A correlation in the Ising model with three-spin terms on the kagome lattice

The infinite kagome lattice has sites A, B and C in each cell (x,y). The bonds are A–B, A–B(−1,0), A–C, A–C(0,−1), B–C, B–C(1,−1) and their translates, where a bare letter means cell 0. Each site has a spin + or −, and δᵢⱼ is 1 for equal spins and 0 otherwise. Likewise uᵢ = 1 marks a + spin, and tᵢⱼₖ = 1 three spins whose product is +. The Boltzmann weight has a factor (3/2)^δᵢⱼ for each bond and (3/2)^(tᵢⱼₖ) for each triangle of bonds. Bound ⟨δᵢⱼ⟩ on sites B and C(0,−1), averaged over the lattice's symmetries, in any periodic Gibbs state.

Bounds are rounded outwards (lower ones down, upper ones up), and the gaps between them come from the printed numbers.

Averaging over lattice symmetries keeps a state Gibbs. In a Gibbs state any finite set of free sites has Boltzmann probabilities given its boundary (the Dobrushin–Lanford–Ruelle equations), but the boundary's distribution is unknown. So any quantity's average lies between its least and greatest conditional mean, and terms that average to zero by symmetry may be added to it first. The tables give these conditional means, with one boundary state for each distinct row of means, and in each ⟨X⟩ is the wanted average.

Let site 0 = A be free, with the boundary 1 = B, 2 = B(−1,0), 3 = C, 4 = C(0,−1). Take X = (δ₁₄ + δ₂₃)/2.
boundary | odds +:− | X
++++ | 729:64 | 1
+++− | 9:4 | 1/2
++−− | 4:9 | 0
X is least at ++−−, so ⟨X⟩ ≥ 0. X is greatest at ++++, so ⟨X⟩ ≤ 1.

Let sites 0 = B(−1,0) and 1 = A be free, with the boundary 2 = A(−1,0), 3 = C(−1,0), 4 = C(0,−1), 5 = B, 6 = C. Take X = (δ₀₆ + δ₁₃)/2, Y = δ₀₁, V = (δ₀₄ + δ₁₄)/2 and W = (δ₀₃ + δ₁₆)/2. By symmetry ⟨Y⟩ = ⟨V⟩ and ⟨W⟩ = ⟨V⟩.
boundary | odds ++:+−:−+:−− | X | Y | V | W | X − (9/13)(Y − V) + (1/18)(W − V) | X + (5/3)(Y − V) − (9/5)(W − V)
+++++ | 6561:576:576:256 | 549/613 | 0.85544 | 549/613 | 549/613 | 0.923 | 0.8287
++++− | 729:324:64:144 | 77/194 | 9/13 | 71/97 | 117/194 | 0.417 | 0.563
+++−+ | 729:324:64:144 | 71/97 | 9/13 | 71/97 | 71/97 | 0.759 | 0.666
++−++ | 81:36:36:16 | 9/13 | 97/169 | 4/13 | 9/13 | 0.529 | 0.444
++−+− | 36:81:16:36 | 4/13 | 72/169 | 1/2 | 9/13 | 0.370 | −0.162
++−−+ | 36:81:16:36 | 1/2 | 72/169 | 1/2 | 1/2 | 0.551 | 0.377
+−++− | 9:4:4:9 | 1/2 | 9/13 | 1/2 | 1/2 | 62/169 | 0.821
+−−+− | 16:36:36:81 | 9/13 | 97/169 | 9/13 | 9/13 | 0.774 | 0.495
+−−−+ | 16:36:36:81 | 1/2 | 97/169 | 9/13 | 1/2 | 0.571 | 0.649
−+−−+ | 16:36:36:81 | 4/13 | 97/169 | 9/13 | 4/13 | 0.368 | 0.803
X − (9/13)(Y − V) + (1/18)(W − V) is least at +−++−, so ⟨X⟩ ≥ 62/169. X + (5/3)(Y − V) − (9/5)(W − V) is greatest at +++++, so ⟨X⟩ ≤ 0.8287.

Let sites 0 = B(−1,0), 1 = C(−1,0) and 2 = A be free, with the boundary 3 = A(−1,0), 4 = C(0,−1), 5 = A(−1,1), 6 = B(−2,1), 7 = B, 8 = C. Take X = (δ₀₅ + δ₀₈)/2, Y = δ₅₈, V = δ₁₂ and W = δ₃₄. By symmetry ⟨X⟩ = ⟨Y⟩, ⟨V⟩ = ⟨Y⟩ and ⟨W⟩ = ⟨Y⟩.
boundary | X | Y | V | W | X − (1/6)(X − Y) + (1/6)(W − Y) | X − (44/27)(X − Y) + (49/24)(V − Y) − (11/48)(W − Y)
++++++ | 0.866 | 1 | 0.814 | 1 | 0.888 | 0.705
+++++− | 1/2 | 0 | 0.61239 | 1 | 0.583 | 0.70631
++++−+ | 61/77 | 1 | 0.612 | 1 | 0.827 | 0.339
+++−+− | 1/2 | 0 | 97/169 | 1 | 0.583 | 0.628
+++−−+ | 9/13 | 1 | 97/169 | 1 | 0.744 | 0.324
++−++− | 4/13 | 1 | 97/169 | 1 | 0.423 | 0.566
+−++++ | 61/97 | 1 | 61/97 | 0 | 0.524 | 0.705
+−+++− | 1/2 | 0 | 36/97 | 0 | 5/12 | 0.443
+−++−+ | 61/97 | 1 | 36/97 | 0 | 0.524 | 0.179
+−+−++ | 1/2 | 1 | 1/2 | 0 | 5/12 | 0.523
+−+−+− | 1/2 | 0 | 1/2 | 0 | 5/12 | 0.706
−−+++− | 1/2 | 0 | 72/169 | 1 | 0.583 | 0.326
−−++−+ | 4/13 | 1 | 72/169 | 1 | 0.423 | 0.264
X − (1/6)(X − Y) + (1/6)(W − Y) is least at +−+++−, +−+−++ and +−+−+−, so ⟨X⟩ ≥ 5/12. X − (44/27)(X − Y) + (49/24)(V − Y) − (11/48)(W − Y) is greatest at +++++−, so ⟨X⟩ ≤ 0.7064.

Using every such identity gives a linear program for the boundary states' probabilities. Each row below adds one set of free sites, which replaces any that it contains. Gaps are relative to |⟨δᵢⱼ⟩ − 1/2|, the distance from random states, which is 0.0490 at the last row's midpoint.
region added | unknowns | ⟨δᵢⱼ⟩ ≥ | ⟨δᵢⱼ⟩ ≤ | gap | time
each single site | 7 | 0.000 | 1.000 | 2041% | <0.01 s
B(−1,0), A | 20 | 0.399 | 0.682 | 578% | 0.01 s
B(−1,0), C(−1,0), A | 36 | 0.499 | 0.617 | 241% | 0.02 s
C(0,−1), B(−1,0), A | 52 | 0.502 | 0.599 | 198% | 0.03 s
B(0,−1), C(0,−1), A(1,−1), A | 88 | 0.512 | 0.598 | 176% | 0.05 s
B(0,−1), C(0,−1), A(1,−1), A, B | 88 | 0.512 | 0.598 | 176% | 0.06 s
B(0,−1), C(0,−1), A(1,−1), C(1,−1), A, B | 29 | 0.512 | 0.598 | 176% | 0.03 s
A, B, C, A(1,0), C(1,0), A(0,1), B(0,1) | 72 | 0.532 | 0.569 | 76% | 0.1 s
A, B, C, A(1,0), C(1,0), B(−1,1), A(0,1), B(0,1) | 136 | 0.536 | 0.569 | 67% | 0.6 s
C(0,−1), B(−1,0), A, B, C, A(1,0), C(1,0), A(0,1), B(0,1) | 408 | 0.543 | 0.555 | 24% | 9 s

In row 8, the range is [0.420, 0.734] from one region and its own symmetries alone, [0.512, 0.639] with identities between single sites and [0.531, 0.569] with those between pairs. With the weight (3/2)^(δᵢⱼ) changed to w^(δᵢⱼ), row 8 gives [0.502, 0.504] at w = 8/7, [0.508, 0.514] at w = 5/4, [0.757, 0.797] at w = 2 and [0.607, 0.981] at w = 3.